Magnetization steps of spins 1/2 on a polyhedron of 12 triangles and 4 hexagons

All 16 sites have spin s = 1/2. H = Σ J Sᵢ·Sⱼ over 30 bonds:
J = 1 on the path 1–2–…–16, 1–3, 1–4, 2–4, 2–11, 3–15, 5–7, 5–8, 6–8, 7–14, 9–11, 9–12, 10–12, 13–15, 13–16, 14–16
Bound the lowest energy E(S) of each total spin. With M the total Sᶻ, which M are provably the ground state's in H − hM?

Bounds on E(S) are rounded outwards (lower ones down, upper ones up). Gaps, steps and percentages come from the printed numbers.

The polarized state has E(8) = 30×0.25 = 7.5. A magnon Σ uᵢS⁻ᵢ lowers this by ε if εuᵢ = Σⱼ J sⱼ(uᵢ − uⱼ). Here Σⱼ J sⱼ is 1.5 on {1,6,10,16} and 2 on {2,3,4,5,7,8,9,11…15}, which leads to ε(ε − 2)⁶(ε − 3)³(ε² − 3ε + 1)³ = 0. The largest ε is 3 (3-fold). Magnons are bosons whose hard cores and SᶻSᶻ repulsion (J > 0) only raise the energy, so E(8 − k) ≥ 7.5 − 3k, and ε is the saturation field. A mode with this ε has u = 1 on {2,12,15} and −1 on {3,11,13}, and 0 elsewhere.

For S = 2, split H − M into solvable pieces, whose minima add up to a lower bound. S(A) sums the spins on the sites A, and a ⊗ b → c gives the sizes of two spins and of their sum. M′ is a piece's own M:
  S₂·S₁₁ is least at 1/2 ⊗ 1/2 → 0: −0.75; likewise S₃·S₁₅, S₄·S₅, S₇·S₁₄, S₈·S₉ and S₁₂·S₁₃
  0.5 S(1,2,3,4)² − M′ is least at spin 0: 0.5×0 − 1×0 = 0; likewise S(5,6,7,8)², S(9,10,11,12)² and S(13,14,15,16)²
The pieces' fields total 1 on every site. Subtract the squares' s(s+1) terms, 6. The sum is −6×0.75 − 6 = −10.5, so at M = S, E(S) ≥ −10.5 + S.

A moment bound minimizes ⟨H⟩ requiring only ⟨O†O⟩ ≥ 0 for spin polynomials O of a given degree (at degree 3, scalars and vectors on connected sites), and that S² acts as S(S+1) in the moments used. From degree 2 it also uses two facts about a sector's lowest state: ⟨[H, Sᵢ·Sⱼ×Sₖ]⟩ = 0, and ⟨[O, [H, O]]⟩ ≥ 0 for O = Σ c Sᵢ·Sⱼ. At S = 2 the sizes are 9 (<0.1 s), 269 (0.7 s) and 798 (2 s) moments. Certified bounds on E(S), with the pieces retuned for each S:
S | multiplets | magnons ≥ | pieces ≥ | degree 1 ≥ | degree 2 ≥ | degree 3 ≥ | trial ≤
7 | 15 | 4.500 | 4.500 | −2.154 | 4.362 | 4.497 | 4.500
6 | 104 | 1.500 | 1.500 | −4.492 | 1.334 | 1.539 | 1.603
5 | 440 | −1.500 | −1.500 | −6.413 | −1.344 | −1.139 | −0.972
4 | 1260 | −4.500 | −4.500 | −7.916 | −3.514 | −3.367 | −3.168
3 | 2548 | −7.500 | −6.500 | −9.001 | −5.218 | −5.084 | −4.903
2 | 3640 | −10.500 | −8.500 | −9.751 | −6.410 | −6.325 | −6.242
1 | 3432 | −13.500 | −9.500 | −10.251 | −6.994 | −6.906 | −6.796
0 | 1430 | −16.500 | −10.500 | −10.501 | −7.257 | −7.179 | −7.118

Relative to the spectrum's width, about 7.5 + 7.118 = 14.618, the worst gaps to the trial energies are 64% for magnons (at S = 0), 23% for pieces (at S = 0), 46% for degree 1 (at S = 7), 2.5% for degree 2 (at S = 5) and 1.4% for degree 3 (at S = 4).

M = S is lowest wherever its trial energy − hS is below the lower bound − hS′ of every other spin S′. That proves these steps below saturation:
  M = 0 between h = 0 and −6.906 + 7.118 = 0.212
  M = 1 between h = −6.796 + 7.179 = 0.383 and −6.325 + 6.796 = 0.471
  M = 2 between h = −6.242 + 6.906 = 0.664 and −5.084 + 6.242 = 1.158
  M = 3 between h = −4.903 + 6.325 = 1.422 and −3.367 + 4.903 = 1.536
  M = 4 between h = −3.168 + 5.084 = 1.916 and −1.139 + 3.168 = 2.029
  M = 5 between h = −0.972 + 3.367 = 2.395 and 1.539 + 0.972 = 2.511
  M = 6 between h = 1.603 + 1.139 = 2.742 and 4.5 − 1.603 = 2.897
  M = 7 between h = 4.5 − 1.539 = 2.961 and 7.5 − 4.5 = 3
The widest of these, at 1/4 of the full M, spans 16% of the saturation field.